A one-dimensional mixture of three Bose gases and one Fermi gas with contact repulsion

Spinless particles fill an infinite line, with ħ = 1, total density 1 and pair potentials λc δ(x − x′). We bound the ground-state energy per particle, E, at λ = 0.05, 0.2, 0.5 and 2.

Species | Density | Mass | c with A | c with B | c with C | c with D
A (boson) | 0.2 | 1 | 3 | 3 | 2 | 2
B (boson) | 0.3 | 1 | 3 | 4 | 1 | 5
C (boson) | 0.4 | 1 | 2 | 1 | 3 | 1
D (fermion) | 0.1 | 1 | 2 | 5 | 1 | –

Bounds on E and e(γ) are rounded outwards (lower ones down, upper ones up). Gaps come from the printed numbers.

A Lieb–Liniger gas of density n, inverse mass μ and coupling g has the energy density μn³e(γ)/2, with γ = g/(μn). Here e rises from γ at weak coupling to π²/3, and is enclosed from its integral equation, at the unrounded γ. The lowest state of any symmetry is bosonic, so this is a lower bound for any set of species that share μ and g. Split H into such pieces, where the μ's of those that hold a species add to at most its 1/mass, and the g's of those that hold a pair to at most its λc. The pieces' energies add to a lower bound. Like fermions never meet, so their coupling counts as ∞.

λ | Piece | n | μ | g | γ | e(γ) ≥ | Energy
0.05 | ABCD | 1 | 0.36 | 0.05 | 0.139 | 0.1181 | 0.02126
0.05 | ABD | 0.6 | 0.27 | 0.05 | 0.309 | 0.2420 | 0.00706
0.05 | AC | 0.6 | 0.37 | 0.05 | 0.225 | 0.1831 | 0.00732
0.05 | BD | 0.4 | 0.37 | 0.1 | 0.676 | 0.4691 | 0.00555
0.05 | C | 0.4 | 0.27 | 0.05 | 0.463 | 0.3430 | 0.00296
So E ≥ 0.0441. Unused coupling: AB 0.05, BD 0.05.
0.2 | ABCD | 1 | 0.38 | 0.2 | 0.526 | 0.3820 | 0.07258
0.2 | ABD | 0.6 | 0.27 | 0.2 | 1.23 | 0.7489 | 0.02184
0.2 | AC | 0.6 | 0.35 | 0.2 | 0.952 | 0.6156 | 0.02327
0.2 | BD | 0.4 | 0.35 | 0.4 | 2.86 | 1.313 | 0.01471
0.2 | C | 0.4 | 0.27 | 0.2 | 1.85 | 0.9976 | 0.00862
So E ≥ 0.1410. Unused coupling: AB 0.2, BD 0.2.
0.5 | ABCD | 1 | 0.43 | 0.5 | 1.16 | 0.7163 | 0.1540
0.5 | ABD | 0.6 | 0.25 | 0.5 | 3.33 | 1.435 | 0.0387
0.5 | AC | 0.6 | 0.318 | 0.5 | 2.62 | 1.247 | 0.0428
0.5 | BD | 0.4 | 0.318 | 1 | 7.86 | 2.132 | 0.0217
0.5 | C | 0.4 | 0.252 | 0.5 | 4.96 | 1.762 | 0.0142
0.5 | D | 0.1 | 0.002 | ∞ | ∞ | 3.289 | 3×10⁻⁶
So E ≥ 0.271. Unused coupling: AB 0.5, BD 0.5.
2 | ABCD | 1 | 0.61 | 2 | 3.28 | 1.4226 | 0.4339
2 | ABD | 0.6 | 0.18 | 2 | 18.5 | 2.6861 | 0.0522
2 | AC | 0.6 | 0.206 | 2 | 16.2 | 2.6147 | 0.0582
2 | BD | 0.4 | 0.206 | 4 | 48.5 | 3.0351 | 0.0200
2 | C | 0.4 | 0.184 | 2 | 27.2 | 2.8566 | 0.0168
2 | D | 0.1 | 0.004 | ∞ | ∞ | 3.2898 | 7×10⁻⁶
So E ≥ 0.581. Unused coupling: AB 2, BD 2.

From above, a group of species shares one Lieb–Liniger wavefunction, with μ averaged over its particles and g over its pairs. Groups that overlap are independent, and add the mean field λc n n′ for each two of their species. Separate domains divide the line; n is then the density inside one, and its energy is weighted by its share.

λ | Group | Domain (share) | n | μ | g | γ | e(γ) ≤ | Energy
0.05 | AB | 1 (1) | 0.5 | 1 | 0.168 | 0.336 | 0.2607 | 0.01629
0.05 | C | 1 (1) | 0.4 | 1 | 0.15 | 0.375 | 0.2866 | 0.00917
0.05 | D | 1 (1) | 0.1 | 1 | ∞ | ∞ | 3.290 | 0.00165
Mean field adds 0.02550, so E ≤ 0.0527.
0.2 | A | 1 (0.35) | 4/7 | 1 | 0.6 | 1.05 | 0.6635 | 0.02167
0.2 | D | 1 (0.35) | 2/7 | 1 | ∞ | ∞ | 3.290 | 0.01343
0.2 | B | 2 (0.65) | 6/13 | 1 | 0.8 | 1.73 | 0.9540 | 0.03048
0.2 | C | 2 (0.65) | 8/13 | 1 | 0.6 | 0.975 | 0.6269 | 0.04748
Mean field adds 0.05978, so E ≤ 0.1729.
0.5 | A | 1 (0.34) | 10/17 | 1 | 1.5 | 2.55 | 1.227 | 0.0425
0.5 | D | 1 (0.34) | 5/17 | 1 | ∞ | ∞ | 3.290 | 0.0142
0.5 | B | 2 (0.66) | 5/11 | 1 | 2 | 4.40 | 1.664 | 0.0516
0.5 | C | 2 (0.66) | 20/33 | 1 | 1.5 | 2.48 | 1.205 | 0.0885
Mean field adds 0.1497, so E ≤ 0.347.
2 | A | 1 (0.22) | 10/11 | 1 | 6 | 6.60 | 1.996 | 0.1650
2 | BD | 2 (0.78) | 20/39 | 1 | ∞ | ∞ | 3.290 | 0.1730
2 | C | 2 (0.78) | 20/39 | 1 | 6 | 11.7 | 2.419 | 0.1272
Mean field adds 0.4103, so E ≤ 0.876.

Method | λ = 0.05 | λ = 0.2 | λ = 0.5 | λ = 2
E ≥, pieces of one species (0.03 s per λ) | 0.0191 | 0.0516 | 0.086 | 0.133
E ≥, pieces of up to two species (0.09 s) | 0.0359 | 0.1095 | 0.202 | 0.374
E ≥, pieces of up to three species (0.1 s) | 0.0427 | 0.1357 | 0.258 | 0.525
E ≥, pieces of up to four species (0.2 s) | 0.0441 | 0.1410 | 0.271 | 0.581
E ≤, all independent | 0.0537 | 0.1897 | 0.432 | 1.514
E ≤, one group | 1.6450 | 1.6450 | 1.645 | 1.645
E ≤, all apart | 0.1004 | 0.2794 | 0.518 | 1.044
E ≤, best grouping | 0.0527 | 0.1729 | 0.347 | 0.876
best gap/upper bound | 16% | 18% | 22% | 34%